An electron in a layer with a Coulomb-like wall potential, an electric field and a magnetic field: hypervirial bounds

In effective atomic units, H = −½ d²/dz² − 0.5/z + 0.1z + 0.005z² acts in the 1D continuum region 0 < z < 6, with ψ = 0 on both walls. The electric force is 0.1, towards the left wall. A magnetic field B = 0.1 lies in the plane of the walls, and the momentum along them centres its parabola at z = 0. Use moments of the density to locate E, the lowest level, and its force on the wall at z = R = 6, meaning −∂E/∂R at fixed potential.

Bounds, including intermediate ones, are rounded outwards (lower ones down, upper ones up). Gaps come from the printed numbers.

With z = 6x and e = 72E, u = ψ obeys −u″ + Qu = eu, where Q = −6/x + (216/5)x + (324/25)x². Let ∫u² dx = 1 and w = u′(1)². For g(0) = 0, the commutator with g∂ + ∂g gives ⟨Dg⟩ = g(1)w, where Dg = ½g‴ + 2(e − Q)g′ − Q′g. So
  g = x: w = 2e + 6⟨1/x⟩ − (648/5)⟨x⟩ − (1296/25)⟨x²⟩
  g = x²: w = 4e⟨x⟩ + 18 − 216⟨x²⟩ − (1944/25)⟨x³⟩
  g = x³: w = 6e⟨x²⟩ + 3 + 30⟨x⟩ − (1512/5)⟨x³⟩ − (2592/25)⟨x⁴⟩
  g = x⁴: w = 8e⟨x³⟩ + 12⟨x⟩ + 42⟨x²⟩ − (1944/5)⟨x⁴⟩ − (648/5)⟨x⁵⟩
  g = x⁵: w = 10e⟨x⁴⟩ + 30⟨x²⟩ + 54⟨x³⟩ − (2376/5)⟨x⁵⟩ − (3888/25)⟨x⁶⟩
  g = x⁶: w = 12e⟨x⁵⟩ + 60⟨x³⟩ + 66⟨x⁴⟩ − (2808/5)⟨x⁶⟩ − (4536/25)⟨x⁷⟩
  g = x⁷: w = 14e⟨x⁶⟩ + 105⟨x⁴⟩ + 78⟨x⁵⟩ − 648⟨x⁷⟩ − (5184/25)⟨x⁸⟩
If Dg > 0 inside and g(1) ≤ 0, the two sides have opposite signs, so no level has that e. Dg is linear in e, so checking two energies excludes all between. The windows below are placed knowing the levels, from local-energy bounds.

The terms 0.1z + 0.005z² are at least 0. Removing the wall at z = 6 lowers every level, to the Coulomb level n = 1, so E ≥ −0.5²/(2·1²) = −0.1250. The search therefore starts at e = −9.

g = x − 22x² + 96x³ − 187x⁴ + 174x⁵ − 64x⁶ has g(1) = −2 and
  x·Dg = e(2x − 88x² + 576x³ − 1496x⁴ + 1740x⁵ − 768x⁶) + 6 − 108x + (2532/5)x² + (51654/25)x³ − (544092/25)x⁴ + (1463208/25)x⁵ − (292248/5)x⁶ + (222048/25)x⁷ + (290304/25)x⁸.
At e = −9 that is 6 − 126x + (6492/5)x² − (77946/25)x³ − (207492/25)x⁴ + (1071708/25)x⁵ − (257688/5)x⁶ + (222048/25)x⁷ + (290304/25)x⁸, which stays above 1.1 on 0 < x < 1, coming closest near x = 0.38.
At e = 2 that is 6 − 104x + (1652/5)x² + (80454/25)x³ − (618892/25)x⁴ + (1550208/25)x⁵ − (299928/5)x⁶ + (222048/25)x⁷ + (290304/25)x⁸, which stays above 0.07 on 0 < x < 1, coming closest near x = 0.12.
This excludes −9 ≤ e ≤ 2.

g = 2x − 101x² + 564x³ − 1406x⁴ + 1852x⁵ − 1263x⁶ + 352x⁷ has g(1) = 0 and
  x·Dg = e(4x − 404x² + 3384x³ − 11248x⁴ + 18520x⁵ − 15156x⁶ + 4928x⁷) + 12 − 126x − (1056/5)x² + (455508/25)x³ − (3461796/25)x⁴ + (11044482/25)x⁵ − (3351984/5)x⁶ + (10531944/25)x⁷ + (26568/25)x⁸ − (1824768/25)x⁹.
At e = 2 that is 12 − 118x − (5096/5)x² + (624708/25)x³ − (4024196/25)x⁴ + (11970482/25)x⁵ − (3503544/5)x⁶ + (10778344/25)x⁷ + (26568/25)x⁸ − (1824768/25)x⁹, which stays above 0.32 on 0 < x < 1, coming closest near x = 0.35.
At e = 4 that is 12 − 110x − (9136/5)x² + (793908/25)x³ − (4586596/25)x⁴ + (12896482/25)x⁵ − (3655104/5)x⁶ + (11024744/25)x⁷ + (26568/25)x⁸ − (1824768/25)x⁹, which stays above 0.089 on 0 < x < 1, coming closest near x = 0.13.
This excludes 2 ≤ e ≤ 4.

g = −6x² + 46x³ − 134x⁴ + 191x⁵ − 135x⁶ + 38x⁷ has g(1) = 0 and
  x·Dg = e(−24x² + 276x³ − 1072x⁴ + 1910x⁵ − 1620x⁶ + 532x⁷) + 30x − 228x² + 1398x³ − (280746/25)x⁴ + (1060248/25)x⁵ − (352164/5)x⁶ + (1152792/25)x⁷ − (648/5)x⁸ − (196992/25)x⁹.
At e = 20 that is 30x − 708x² + 6918x³ − (816746/25)x⁴ + (2015248/25)x⁵ − (514164/5)x⁶ + (1418792/25)x⁷ − (648/5)x⁸ − (196992/25)x⁹, which stays above 0.48x on 0 < x < 1, coming closest near x = 0.41.
At e = 23 that is 30x − 780x² + 7746x³ − (897146/25)x⁴ + (2158498/25)x⁵ − (538464/5)x⁶ + (1458692/25)x⁷ − (648/5)x⁸ − (196992/25)x⁹, which stays above 0.24x on 0 < x < 1, coming closest near x = 0.67.
This excludes 20 ≤ e ≤ 23.

Local-energy bounds show that the lowest level is the only one between e = 4 and 20, with the next Δ ≈ 38.5 higher. For each degree of g, linear programs extend chains of excluded windows inwards from those two values until the steps become small, each aimed part of the way to the known level and checked exactly. On what is left, any g with g(1) = 1 puts w between the extremes of Dg.
degree | new windows | e ≥ | e ≤ | gap/Δ | w ≥ | w ≤ | seconds
4 | 0 | 4 | 20 | 0.42 | 0.0 | 7.3 | 0.07
6 | 0 | 4 | 20 | 0.42 | 0.0 | 3.4 | 0.08
8 | 8 | 4.5 | 12.5 | 0.21 | 0.0 | 1.5 | 0.2
10 | 11 | 7.4 | 10.6 | 0.083 | 0.34 | 0.97 | 0.3
12 | 16 | 8.1 | 9.8 | 0.044 | 0.64 | 0.83 | 0.6
14 | 11 | 8.2 | 9.4 | 0.031 | 0.66 | 0.78 | 0.5
16 | 9 | 8.35 | 9.15 | 0.021 | 0.680 | 0.756 | 0.6
The best of these give 0.115 ≤ E ≤ 0.128, and the force w/(2R³) = w/432 lies between 0.00157 and 0.00175.

The eigenfunction has e ≈ 8.677, ⟨1/x⟩ ≈ 4.630, ⟨x⟩ ≈ 0.2985 and ⟨x²⟩ ≈ 0.1107 (uncertified), so the first relation reads w ≈ 17.354 + 27.780 − 38.686 − 5.739 ≈ 0.71.